Building a superpotential for a power-law potential, one function at a time

In the continuum in three dimensions, H = −∇² + V(r) (ħ = 1, mass ½), with V(r) = r^(4/3). Bound the lowest level E with ℓ = 0 and with ℓ = 1 by factorizing H. Errors are relative to the kinetic energy.

Bounds are rounded outwards (lower ones down, upper ones up). Errors come from the printed numbers, unless stated otherwise.

For ℓ = 0 and any φ(r), let A = d/dr − 1/r + φ. On reduced radial functions H = A†A + L, where L = V + φ′ + 2φ/r − φ², so E ≥ inf L (Barta), as A†A ≥ 0. If the solution of Au = 0 has a finite norm and energy, it gives the upper bound ⟨L⟩. Maximizing inf L is a convex problem. Of 33 candidate terms, each step adds the one that does best and can be rounded and proved in interval arithmetic, with near ties going to the shorter formula. A few of the others, picked by rank, are compared with it, using unrounded and uncertified optima. The tables give each step's bounds, L at a few radii, and the time to round and prove the lower bound. Errors are measured from the middle of the node count's interval.

1. Alone, r e^(−0.2r) leaves an error of 8.6%. Using r/√(4 + r²) instead would make it 1.4 times as large, and using r^(2/3) instead would make it 1.5 times as large. With φ = 0.9r e^(−0.2r), L = r^(4/3) + 2.7e^(−0.2r) − 0.18r e^(−0.2r) − 0.81r²e^(−0.4r) ≥ 2.506, tightest at r ≈ 1.3.
2. Adding r e^(−0.25r²) removes 87% of the error. That gain would be 95% as large with r/(4 + r²), under 1% with √(5 + r) and under 1% with a constant. With φ = 1.1r e^(−0.2r) − 0.19r e^(−0.25r²), L = r^(4/3) + 3.3e^(−0.2r) − 0.22r e^(−0.2r) − 1.21r²e^(−0.4r) − 0.57e^(−0.25r²) + 0.095r²e^(−0.25r²) + 0.418r²e^(−0.05r(4 + 5r)) − 0.0361r²e^(−0.5r²) ≥ 2.584, tightest at r ≈ 0.92 and 2.1.
3. Adding r e^(−4r²) removes 28% of the error. That gain would be 88% as large with r/(0.25 + r²), under 1% with √(5 + r) and under 1% with a constant. With φ = 1.1r e^(−0.2r) − 0.1916r e^(−0.25r²) − 0.027r e^(−4r²), φ′ = 0.22(5 − r)e^(−0.2r) + 0.0958(r² − 2)e^(−0.25r²) + 0.027(8r² − 1)e^(−4r²) and L ≥ 2.5872, tightest at r ≈ 0.27, 1.0 and 2.1.

A validated node count gives 2.59541 < E < 2.59542, with a kinetic energy near 1.04.
step | lower | error | upper | error | L(0.2) | L(0.74) | L(1.3) | L(2) | L(3) | time
1 | 2.506 | 8.6% | u ∉ L² | – | 2.647 | 2.553 | 2.506 | 2.633 | 3.316 | 20 ms
2 | 2.584 | 1.1% | u ∉ L² | – | 2.655 | 2.588 | 2.589 | 2.585 | 2.740 | 40 ms
3 | 2.5872 | 0.79% | u ∉ L² | – | 2.5898 | 2.5917 | 2.5902 | 2.5876 | 2.742 | 90 ms

Refitting without one term multiplies the final unrounded error by 63 (r e^(−0.2r)), 11 (r e^(−0.25r²)) and 1.3 (r e^(−4r²)). At step 2 the dual optimum (uncertified), the lowest-energy distribution that these terms can't rule out, puts probabilities 0.61 and 0.39 at r ≈ 0.919 and 2.05. Its ⟨r⟩ ≈ 1.36 and ⟨V⟩ ≈ 1.56 compare with the true 1.35 and 1.56.

For ℓ = 1, L = V + φ′ + 4φ/r − φ².

1. Alone, r^(2/3) leaves an error of 7.6%. Using r/(25 + r²) instead would make it 1.1 times as large, and using r e^(−0.04r²) instead would make it 1.2 times as large. With φ = 0.8r^(2/3), L = 56/(15r^(1/3)) + 0.36r^(4/3) ≥ 3.85, tightest at r ≈ 1.8. Here u = r² exp(−0.48r^(5/3)).
2. Adding r e^(−r) removes 93% of the error. That gain would be 99% as large with r/(1 + r²). With φ = 0.892r^(2/3) − 0.45r e^(−r), L = 1561/(375r^(1/3)) + 0.204336r^(4/3) − 2.25e^(−r) + 0.45r e^(−r) + 0.8028r^(5/3) e^(−r) − 0.2025r²e^(−2r) ≥ 3.9629, tightest at r ≈ 1.3 and 2.5. Here u = r² exp(−0.5352r^(5/3) − 0.45e^(−r) − 0.45r e^(−r)).
3. Adding r/√(0.25 + r²) removes 64% of the error. That gain would be 51% as large with r/(0.25 + r²). With φ = r^(2/3) − 0.1r e^(−r) − 0.276r/√(0.25 + r²), L = 14/(3r^(1/3)) − 1.38/√(0.25 + r²) + 0.552r^(5/3)/√(0.25 + r²) − 0.076176r²/(0.25 + r²) + 0.276r²/(0.25 + r²)^(3/2) − 0.5e^(−r) + 0.1r e^(−r) + 0.2r^(5/3) e^(−r) − 0.0552r²e^(−r)/√(0.25 + r²) − 0.01r²e^(−2r) ≥ 3.9684, tightest at r ≈ 1.1 and 2.4.

A validated node count gives 3.9715104 < E < 3.9715105, with a kinetic energy near 1.59.
step | lower | error | upper | error | L(0.6) | L(1.2) | L(1.8) | L(2.5) | L(4) | time
1 | 3.85 | 7.6% | 3.9771 | 0.35% | 4.61 | 3.97 | 3.86 | 3.97 | 4.64 | 9 ms
2 | 3.9629 | 0.54% | 3.971609 | 0.0062% | 4.118 | 3.9640 | 3.9669 | 3.9630 | 4.0586 | 40 ms
3 | 3.9684 | 0.20% | 3.971530 | 0.0012% | 4.0216 | 3.9688 | 3.9695 | 3.9686 | 4.0011 | 70 ms

At step 2 the dual optimum (uncertified), the lowest-energy distribution that these terms can't rule out, puts probabilities 0.512 and 0.488 at r ≈ 1.27 and 2.52. Its ⟨r⟩ ≈ 1.88 and ⟨V⟩ ≈ 2.38 compare with the true 1.88 and 2.38.